Bounds from concavity in the Kondo–Hubbard model on the frustrated diamond chain at n = 2/3

Spin-½ electrons move on an infinite one-dimensional lattice with sites A, B and C in each cell. Each site i also has a localized spin ½, labelled i′. Each cell's bonds, with the far end's cell offset in brackets, are of two types:
  α (sides): A–B, A–C, B–A(1), C–A(1), with t = 1
  β (short diagonals): B–C, with t = 0.5
Coordination numbers are 4 for A, and 3 for B and C.

  H = −Σ_bonds t T_ij + Σ_sites [U d_i + J_K S_i·S_i′],

with T_ij = Σ_σ (c†_iσ c_jσ + h.c.), n_i = n_i↑ + n_i↓, d_i = n_i↑ n_i↓ and S_i the spin at i. Here U = 4 and J_K = 2. There are n = 2/3 electrons per site, or 2 per cell, and e is the ground-state energy per site. Let x = 0.5 be the hopping on the β bonds. What do energy bounds at other values of x prove about w = ⟨∂H/∂x⟩ per site, in any ground state at x = 0.5?

Bounds on e and w are rounded outwards (lower ones down, upper ones up). Gaps come from the printed numbers.

Here w = −(1/3)⟨T_ij on β bonds⟩, averaged over equivalent terms. The ground state at x = 0.5 is a trial state at any other x, so e(x) ≤ e(0.5) + (x − 0.5)w. A lower bound at a larger x therefore limits w from below, and one at a smaller x from above.

Lower bounds come from Anderson's argument. In a symmetry-averaged state equivalent terms have equal means, so one cell of H − μ Σ n_i has the same mean as any cluster operator h with the same total coefficient for each type of term. That mean is at least the lowest level of h over all particle numbers. The equivalent sites are B ~ C. The coefficients are optimized on the sites A0 B0 C0, and then on A0 B0 C0 A1 B1, there with T_ij and S_i·S_j allowed on further pairs, in 4 s a point. Sites are named by position, so B1 is site B of cell 1. Upper bounds are from matrix-product states of bond dimension up to 56. The gap between the two is given relative to the energy that the upper bound gains over uncorrelated sites, filled at random so as to minimize just the on-site terms.

At x = 0.5, with sites numbered from 1 as listed, the coefficients on three sites, at μ = −0.05, round to
  h = −4(T_12 + T_13)/2 − 0.5 T_23 + 2 S_1·S_1′ + 4(S_2·S_2′ + S_3·S_3′)/2 + 4 d_1 + 8(d_2 + d_3)/2 + 0.05 n_1 + 0.1(n_2 + n_3)/2.
With 0, 1, 2, … electrons the lowest levels are about 0.00, −4.06, −5.858, −5.856, −1.50, 4.57, 12.30. The proved minimum gives e ≥ [−5.8579 − 0.05 × 2]/3 ≥ −1.986.

At x = 1, the coefficients on three sites, at μ = 0, round to
  h = −4(T_12 + T_13)/2 − T_23 + 2 S_1·S_1′ + 4(S_2·S_2′ + S_3·S_3′)/2 + 4 d_1 + 8(d_2 + d_3)/2.
The levels are about 0.00, −4.37, −6.332, −6.09, −1.82, 4.50, 12.00. The proved minimum gives e ≥ −6.3317/3 ≥ −2.111.

The table's other lower bounds, including all those on 5 sites, come from separate certificates that are not shown. Unless stated otherwise, what follows uses the better lower bound in each row.
x | lower bound, 3 sites | lower bound, 5 sites | upper bound | uncorrelated sites | gap
0 | −1.913 | −1.642 | – | – | –
0.125 | −1.926 | −1.648 | – | – | –
0.25 | −1.943 | −1.657 | −1.560 | −1.000 | 17%
0.375 | −1.963 | −1.669 | – | – | –
0.5 | −1.986 | −1.684 | −1.583 | −1.000 | 17%
0.75 | −2.043 | −1.724 | – | – | –
1 | −2.111 | −1.775 | −1.662 | −1.000 | 17%
1.5 | −2.271 | −1.908 | – | – | –
2 | −2.454 | −2.074 | – | – | –

The chords from x = 0.5 are:
  to 0: w ≤ (−1.583 + 1.642)/0.5 ≤ 0.118
  to 0.125: w ≤ (−1.583 + 1.648)/0.375 ≤ 0.174
  to 0.25: w ≤ (−1.583 + 1.657)/0.25 ≤ 0.296
  to 0.375: w ≤ (−1.583 + 1.669)/0.125 ≤ 0.688
  to 0.75: w ≥ (−1.724 + 1.583)/0.25 ≥ −0.564
  to 1: w ≥ (−1.775 + 1.583)/0.5 ≥ −0.384
  to 1.5: w ≥ (−1.908 + 1.583) ≥ −0.325
  to 2: w ≥ (−2.074 + 1.583)/1.5 ≥ −0.328
So −0.325 ≤ w ≤ 0.118, from x = 1.5 and 0. The trial state has −0.114 (uncertified). With three sites the range is −0.581 to 0.660. The short chord to 0.75 is not the best, and over so small a step the gap 0.101 amounts to 0.40 in w.

At x = 0.25 the best chords go to 1.5 and 0: w ≥ (−1.908 + 1.560)/1.25 ≥ −0.279 and w ≤ (−1.560 + 1.642)/0.25 ≤ 0.328, against −0.068 in the trial state.
At x = 1 the best chords go to 2 and 0: w ≥ (−2.074 + 1.662) ≥ −0.412 and w ≤ (−1.662 + 1.642) ≤ −0.020, against −0.205 in the trial state.
These two ranges overlap, so they do not prove that w changes at all. Concavity also fills in the table: e(0.625) is at least the average of −1.684 and −1.724, so at least −1.704, and at most −1.583 + 0.125 × (0.118) ≤ −1.568.